Temple's bound or Lehmann's? 4 electrons in 4 orbitals of CrHO⁺ with its Cr–H bond stretched to 2.50 Å

CrHO⁺, linear at the metal, with its Cr–H bond stretched from 1.65 to 2.50 Å. Bond lengths in Å: Cr–O 1.59. We keep 4 electrons in 4 delocalized RHF/def2-SVP orbitals, named by their main parts, and freeze the other 28. Filled in the mean field: 1 = σ(Cr–O) + σ(Cr–H), 2 = σ(Cr–O) − σ(Cr–H). Empty: 3 = s(Cr) + σ*(H–Cr–O), 4 = s(Cr) − σ*(H–Cr–O).
H = Σ h_pq E_pq + ½ Σ (pq|rs) (E_pq E_rs − δ_qr E_ps), where E_pq = a†_p↑ a_q↑ + a†_p↓ a_q↓. It is defined by these rounded integrals, in millihartree, with h_pq = h_qp and (pq|rs) = (qp|rs) = (rs|pq). Any others are small, and are set to zero.
h11 = −2231, h22 = −1445, h33 = −1599, h44 = −1248, h12 = −30, h13 = 36, h14 = −7, h23 = −132, h24 = 81, h34 = 163
(11|11) = 686, (11|22) = 263, (11|33) = 439, (11|44) = 330, (22|22) = 395, (22|33) = 262, (22|44) = 325, (33|33) = 395, (33|44) = 295, (44|44) = 312
(12|12) = 46, (13|13) = 96, (14|14) = 60, (23|23) = 39, (24|24) = 93, (34|34) = 38
(11|12) = 64, (11|13) = 26, (11|14) = −37, (11|23) = 108, (11|24) = −96, (11|34) = −95, (22|12) = −34, (22|13) = −23, (22|14) = 16, (22|23) = −25, (22|24) = 64, (22|34) = −45, (33|12) = −10, (33|13) = −55, (33|14) = 35, (33|23) = 62, (33|24) = −61, (33|34) = −55, (44|12) = −13, (44|13) = −21, (44|14) = 9, (44|23) = 8, (44|24) = 27, (44|34) = −48
(12|13) = 59, (12|14) = −47, (12|23) = 17, (12|24) = −12, (13|14) = −72, (13|24) = 7, (13|34) = 12, (14|23) = −2, (14|24) = −6, (14|34) = −3, (23|24) = −45, (23|34) = −19, (24|34) = 1

The aim is a narrow proved window on the lowest singlet level. The exact low levels and their states were computed first, by diagonalization. No proof relies on them, but they were used to pose the problem, and help to choose where to start, which bounds to try or keep and when to stop. A ket such as |2ud0⟩ is the normalized, spin-adapted configuration with those occupations n1, n2, …, where u and d are single electrons that raise and lower the running spin by ½ (Condon–Shortley phases, creators in orbital order). Numbers are shown rounded, so 0.00 need not be exactly zero, and bounds are rounded outwards. Any number whose inputs aren't all shown comes from unrounded values, and a list of the lowest or largest may stop within a tie.

Setting up
E₁ ≤ E₂ ≤ … are the levels of H on the 20 singlet configurations of 4 electrons.
Measure energies from ⟨2ud0|H|2ud0⟩ = 2h11 + h22 + h33 + (11|11) + 2(11|22) + 2(11|33) + (22|33) − (12|12) − (13|13) + (23|23) = −2·2231 − 1445 − 1599 + 686 + 2·263 + 2·439 + 262 − 46 − 96 + 39 = −5257. The mean field of |2ud0⟩, F_pq = h_pq + Σ_r n_r [(pq|rr) − ½(pr|rq)], has F11 = −914, F22 = −525, F33 = −377, F44 = −93.5, F23 = 43.5 and F24 = −83.5, with the rest at most 7 in size.
The lowest diagonal energies:
  ⟨2200|H|2200⟩ = F22 − F33 + ½(22|22) + ½(33|33) − (22|33) − (23|23) = −525 + 377 + ½·395 + ½·395 − 262 − 39 = −54
  |2ud0⟩ at 0
  ⟨2020|H|2020⟩ = F33 − F22 + ½(22|22) + ½(33|33) − (22|33) − (23|23) = −377 + 525 + ½·395 + ½·395 − 262 − 39 = 242
  ⟨2u0d|H|2u0d⟩ = F44 − F33 + ½(33|33) − (33|44) − 1.5(23|23) + 1.5(24|24) + ½(34|34) = −93.5 + 377 + ½·395 − 295 − 1.5·39 + 1.5·93 + ½·38 = 286

A trial state for E₁
Let ψ be the normalized lowest state in a trial space of selected configurations, with the mean μ (an upper bound), the residual r = (H − μ)ψ and the variance σ² = |r|². Select |2ud0⟩. Then μ = 0.0 and σ² = 59600. Adding a configuration f, with residual r and Δ = H_ff − μ, should lower μ by the second-order gain √(Δ²/4 + r²) − Δ/2 ≈ r²/Δ. Each addition cancels its share of σ², but brings new residuals.
Candidates to add:
  |2020⟩: r = 123, Δ = 242, gain 52, share 25%
  |20ud⟩: r = −144, Δ = 349, gain 52, share 35%
  |ud20⟩: r = 50, Δ = 354, gain 6.9, share 4%
  |0220⟩: r = −83, Δ = 929, gain 7.4, share 12%
Add |2020⟩, |20ud⟩ and |0220⟩, the best three of these for μ. Then μ = −97.5 and σ² = 17300. If the first level is E and the second is at least β > μ, then ⟨(H − E)(H − β)⟩ ≥ 0 gives Temple's bound E ≥ μ − σ²/(β − μ), whose last term is the loss.

How many states to follow
The eigenvalues θ₁ ≤ θ₂ ≤ … of H in a trial space of selected configurations (Ritz values) bound the levels from above. Their unit vectors φ_k, with the largest coefficient positive, have residuals r_k = (H − θ_k)φ_k outside that space. Select |2200⟩, |2ud0⟩, |ud20⟩, |2020⟩, |20ud⟩, |0220⟩, |2002⟩ and |02ud⟩. Their matrix's lower triangle:
  |2200⟩: −54
  |2ud0⟩: 0, 0
  |ud20⟩: 0, 50, 354
  |2020⟩: 39, 123.04, 20, 242
  |20ud⟩: −63.64, −144, −7, −14.1, 349
  |0220⟩: 96, −83.4, −119, 46, 0, 929
  |2002⟩: 93, 1.4, 0, 38, −4.2, 0, 497
  |02ud⟩: −102, 47, 2, 0, 46, 89, 0, 1290
The lowest Ritz values are −114.5, −83.0, 245.3 and 331.4, and |r₁|² = 6840. As no β can pass θ₂, Temple's bound for φ₁ must lose at least 6840/31.5 = 210. Lehmann's bound is Temple's for m states at once. If level m + 1 is at least β > θ_m, then levels 1 to m are at least the eigenvalues, in order, of the matrix L_kl = θ_k δ_kl − r_k·r_l/√((β − θ_k)(β − θ_l)).
Up to E₅, the exact levels have gaps of over 25 above E₁, E₂, E₃ and E₄. A proof was sought for each. To show Lehmann's bound, the gap above E₂ was picked, by comparing the results for two or more states, leaving out any that needed a longer proof. So follow two states.

A lower bound on E₃
Bounds on E₃ were sought with two model spaces from a greedy search, and the one below was picked by its result. Gershgorin's theorem, with positive weights w, comes from a square (w_g c_f ± w_f c_g)² in the amplitudes of each two coupled configurations. Outside a chosen model space, it puts H above the diagonal matrix G_f = H_ff − R_f/w_f, with R_f = Σ |H_fg| w_g over the others outside. If the model space has m configurations, then by min-max level m + 1 is at least the lowest row G_f.
Take |2ud0⟩ and |2200⟩ as the model space. Equal weights give:
  |2020⟩: 242 − (66.5 to |0u2d⟩ + 60 to |0022⟩ + 46 to |0220⟩ + 152.4 to 9 others) = −83
  |2u0d⟩: 286 − (96 to |0u2d⟩ + 72 to |0ud2⟩ + 66.5 to |0202⟩ + 259.4 to 11 others) = −208
  |ud20⟩: 354 − (165 to |u02d⟩ + 119 to |0220⟩ + 105 to |u2d0⟩ + 236 to 12 others) = −271
The other 15 rows are at least −191. So E₃ ≥ −271. No weights can lift every row above a configuration's second-order energy, the lowest root of t = H_ff − Σ H_fg²/(H_gg − t), since each neighbour g needs w_g ≥ |H_fg| w_f/(H_gg − t). The lowest root, for |ud20⟩, is t = 354 − 165²/(699 − t) − 105²/(432 − t) − 119²/(929 − t) − … = 206. The true limit for weights is 43 (computed), the lowest level outside the model space if every coupling is made negative. To reach a target t, start at w = 1 and keep raising each weight to the first whole number above R_f/(H_ff − t).
Take the target t = 0, which bisection finds to be the highest multiple of 10 that weights of up to 10 reach. Seven rows fall short, the worst needing 494/286 = 1.7 for |2u0d⟩, 625/354 = 1.8 for |ud20⟩ and 622/432 = 1.4 for |u2d0⟩. The weights settle at 9 for |ud20⟩; 7 for |u2d0⟩; 6 for |2020⟩ and |2u0d⟩; 5 for |udud⟩ and |u02d⟩; 2 to 4 for 12 more. For example:
  |ud20⟩: 354 − (165·5 to |u02d⟩ + 105·7 to |u2d0⟩ + 1368 to 13 others)/9 = 29
  |u2d0⟩: 432 − (105·9 to |ud20⟩ + 116·4 to |0220⟩ + 1548 to 13 others)/7 = 10
So E₃ ≥ 0.

Trial states for E₁
Select |2200⟩, |2ud0⟩, |ud20⟩, |2020⟩, |20ud⟩, |0220⟩, |2002⟩ and |02ud⟩, and follow two states. Then θ = (−114.5, −83.0) and |r|² = (6840, 9220). Here φ₁ = 0.68|2ud0⟩ + 0.61|2200⟩ + 0.28|20ud⟩ − 0.28|2020⟩ + …; φ₂ = 0.76|2200⟩ − 0.59|2ud0⟩ + 0.16|2020⟩ − 0.13|0220⟩ + …. With β = 0, L11 = −114.46 − 6840/114.5 = −174, L22 = −83.0 − 9220/83.0 = −194 and L12 = 3950/√(114.5·83.0) = 40.5. Its eigenvalues give E₁ ≥ −226 and E₂ ≥ −143. From here, aim for a window of at most 2 on E₁.
Large residuals:
  |2u0d⟩: H_ff = 286, r₁ = −9.6, r₂ = 0.59·45 + 0.13·52 − 0.088·59 − 0.16·27 + … = 21
  |0202⟩: H_ff = 1692, r₁ = 34, r₂ = 0.76·60 + 0.088·99 − 0.13·46 − 0.13·38 = 43
  |0u2d⟩: H_ff = 1216, r₁ = 0.68·72 + 0.28·66 − 0.28·59 − 0.056·55 + … = 49, r₂ = −47
  |0ud2⟩: H_ff = 1439, r₁ = 46, r₂ = −0.59·60 − 0.088·149 − 0.13·83 − 0.090·47 + … = −63
This step's goal is to bring the window on E₁ below 1.8. Steps of up to five configurations, from a longer list, were tried, but the best of each size falls short of that, so settle for a smaller one. Add |0202⟩, |0u2d⟩ and |0ud2⟩, the best three of these for the window on E₁. Then θ = (−119.1, −88.0) and |r|² = (1880, 1490). With β = 0, L11 = −119.1 − 1880/119 = −134.9, L22 = −88.0 − 1494/88.0 = −105.0 and L12 = 648/√(119·88.0) = 6.3. Its eigenvalues give E₁ ≥ −136.2 and E₂ ≥ −103.8.
Large residuals:
  |2u0d⟩: H_ff = 286, r₁ = −20, r₂ = 24
  |u2d0⟩: H_ff = 432, r₁ = 9.0, r₂ = 15
  |u20d⟩: H_ff = 710, r₁ = −10, r₂ = −8.0
  |uudd⟩: H_ff = 708, r₁ = −22, r₂ = 1.3
  |udud⟩: H_ff = 588, r₁ = −23, r₂ = 2.6
  |u0d2⟩: H_ff = 930, r₁ = 9.6, r₂ = −9.7
  |0022⟩: H_ff = 1374, r₁ = 10, r₂ = −21
This step's goal is to bring the window on E₁ below 1.8. Steps of fewer configurations were tried first, but the best of each size falls short of that. Add all but |u2d0⟩ and |u20d⟩, the best five of these for the window on E₁. Then θ = (−121.88, −90.13) and |r|² = (170, 377). With β = 0, L11 = −121.8796 − 170/122 = −123.27, L22 = −90.128 − 377/90.1 = −94.3 and L12 = −190/√(122·90.1) = −1.8. Its eigenvalues give E₁ ≥ −123.39 and E₂ ≥ −94.2. Choosing by |r₁| gives θ = (−121.79, −90.08), |r|² = (276, 409), E₁ ≥ −124.08. Choosing by |r₂| gives θ = (−120.76, −90.665), |r|² = (1090, 58.6), E₁ ≥ −129.81.

Result
The states that were shown but not kept give E₂ ≤ −90.66. Here φ₁ = 0.76|2ud0⟩ + 0.48|2200⟩ − 0.30|2020⟩ + 0.28|20ud⟩ + …; φ₂ = 0.84|2200⟩ − 0.47|2ud0⟩ − 0.15|2002⟩ − 0.13|0220⟩ + ….
So E₁ lies in [−123.39, −121.87], a window of 1.52. Also E₂ lies in [−94.2, −90.66]. Diagonalization gives E₁ = −122.08, E₂ = −90.74 and E₃ = 173 (computed). Even with the exact E₂ as β, Temple's bound for φ₁ would lose 169.5/31.14 = 5.4.